Consistent marginals for the spin-3/2 XXZ bond-alternating chain with a staggered field along z

Each cell n ∈ ℤ has spins aₙ and bₙ of length 3/2 (ħ = 1), and

H = Σₙ [aˣₙbˣₙ + aʸₙbʸₙ − 0.5 aᶻₙbᶻₙ + 2 (bˣₙaˣₙ₊₁ + bʸₙaʸₙ₊₁) − bᶻₙaᶻₙ₊₁ + 0.1 aᶻₙ − 0.1 bᶻₙ].

Bound the ground-state energy per cell, e, by requiring a cluster's density matrix to look translation invariant.

Gaps and percentages come from the printed, rounded numbers, unless stated otherwise.

On the consecutive sites a₁, b₁, a₂, b₂, a₃ (written a₁…a₃), sharing each term equally among its copies gives

K = (1/2) (aˣ₁bˣ₁ + aʸ₁bʸ₁ + aˣ₂bˣ₂ + aʸ₂bʸ₂) − (1/4) (aᶻ₁bᶻ₁ + aᶻ₂bᶻ₂) + bˣ₁aˣ₂ + bʸ₁aʸ₂ + bˣ₂aˣ₃ + bʸ₂aʸ₃ − (1/2) (bᶻ₁aᶻ₂ + bᶻ₂aᶻ₃) + (1/30) (aᶻ₁ + aᶻ₂ + aᶻ₃) − (1/20) (bᶻ₁ + bᶻ₂),

whose translates add up to H. The lowest sectors of K begin at −6.948 for total Sᶻ = −3/2 (135 states), −7.0618 for −½ (155) and −7.055 for ½ (155). So e ≥ −7.0618 (bounds are verified and rounded outwards). Averaged over translations, the true state has the same reduced density matrix (marginal) on a₁b₁a₂ and a₂b₂a₃, and minimizing ⟨K⟩ under that condition raises the bound to −7.0361. To see what matters, each row below requires one more operator to have the same mean on all its copies in the cluster. Each was picked for its gain and simplicity, from up to 13 tried at that step. Any last rows that gained almost nothing are left out.

operator | copies' means in the previous optimal density matrix | e ≥ | part of the full gain so far | lost if only this row is dropped (from unrounded values)
aˣₙbˣₙ + aʸₙbʸₙ | −2.46, −2.33 | −7.0497 | 47% | 31%
aᶻₙ | −0.29, −0.06, −0.08 | −7.0444 | 68% | 23%
(aᶻₙ)² | 0.58, 0.67, 0.62 | −7.0402 | 84% | 17%
bˣₙaˣₙ₊₁ + bʸₙaʸₙ₊₁ | −2.477, −2.520 | −7.0367 | 98% | 13%

The multipliers of these conditions add terms that cancel between translates. Rounded, they give the certificate

K′ = 0.34 (aˣ₁bˣ₁ + aʸ₁bʸ₁) + 0.66 (aˣ₂bˣ₂ + aʸ₂bʸ₂) − 0.25 aᶻ₁bᶻ₁ − 0.25 aᶻ₂bᶻ₂ + 1.16 (bˣ₁aˣ₂ + bʸ₁aʸ₂) + 0.84 (bˣ₂aˣ₃ + bʸ₂aʸ₃) − 0.5 bᶻ₁aᶻ₂ − 0.5 bᶻ₂aᶻ₃ + 0.01 aᶻ₁ + 0.07 aᶻ₂ + 0.02 aᶻ₃ − 0.05 bᶻ₁ − 0.05 bᶻ₂ − 0.04 (aᶻ₁)² + 0.12 (aᶻ₂)² − 0.08 (aᶻ₃)².

The lowest sectors of K′ begin at −6.960 for total Sᶻ = −3/2, −7.03711 for −½ and −7.03623 for ½. So e ≥ −7.0372. The last row's −7.0367 uses the multipliers before rounding, and the full −7.0361 uses all the conditions, in separate certificates.

Matrix-product states of bond dimension χ give e ≤ −6.926 (χ = 2), −6.949 (χ = 4), −6.952 (χ = 8) and −6.953 (χ = 16 to 32). The best product state found has −6.752, so the correlation energy is about 0.201. The table's three lower bounds impose no condition, equal means for the terms of H, and equal marginals. The gap from the third to −6.953 is given relative to the correlation energy.

best cluster tried of each length | states | no condition | terms of H | marginals | gap | time
a₁b₁a₂ | 64 | −7.173 | −7.168 | −7.167 | 106% | 0.1 s
a₁…b₂ | 256 | −7.106 | −7.103 | −7.098 | 72% | 0.3 s
a₁…a₃ | 1024 | −7.0618 | −7.040 | −7.0361 | 41% | 3 s

Hence −7.0361 ≤ e ≤ −6.953. The lower bound comes from the marginals on a₁…a₃, by a separate certificate that is not printed. On a₁…a₃, operators outside H close 4% of the gap left at −7.040.

uncertified mean | optimum on 5 spins | trial state
aˣₙbˣₙ + aʸₙbʸₙ | −2.380 | −2.317
aᶻₙbᶻₙ | −0.163 | −0.124
bˣₙaˣₙ₊₁ + bʸₙaʸₙ₊₁ | −2.496 | −2.461
bᶻₙaᶻₙ₊₁ | −0.260 | −0.230
aᶻₙ | −0.028 | −0.024
bᶻₙ | 0.022 | 0.024
(aᶻₙ)² | 0.648 | 0.670

The optimum has entropy 1.00 bits on a₁…a₃ but 2.03 on a₁b₁a₂, a drop that no translation-invariant state can have.

With coefficient g on O = −aᶻₙ + bᶻₙ, equal marginals within a₁…a₃ and freshly optimized trial states with χ ≤ 16 give:

g | e ≥ | e ≤ | product state | gap | ⟨O⟩ at the optimum | in the trial state
−0.05 | −7.035 | −6.951 | −6.751 | 42% | 0.025 | 0.024
−0.1 | −7.0361 | −6.953 | −6.752 | 41% | 0.049 | 0.048
−0.15 | −7.040 | −6.956 | −6.755 | 42% | 0.074 | 0.073
−0.2 | −7.044 | −6.960 | −6.759 | 42% | 0.099 | 0.097
−0.3 | −7.056 | −6.972 | −6.770 | 42% | 0.148 | 0.145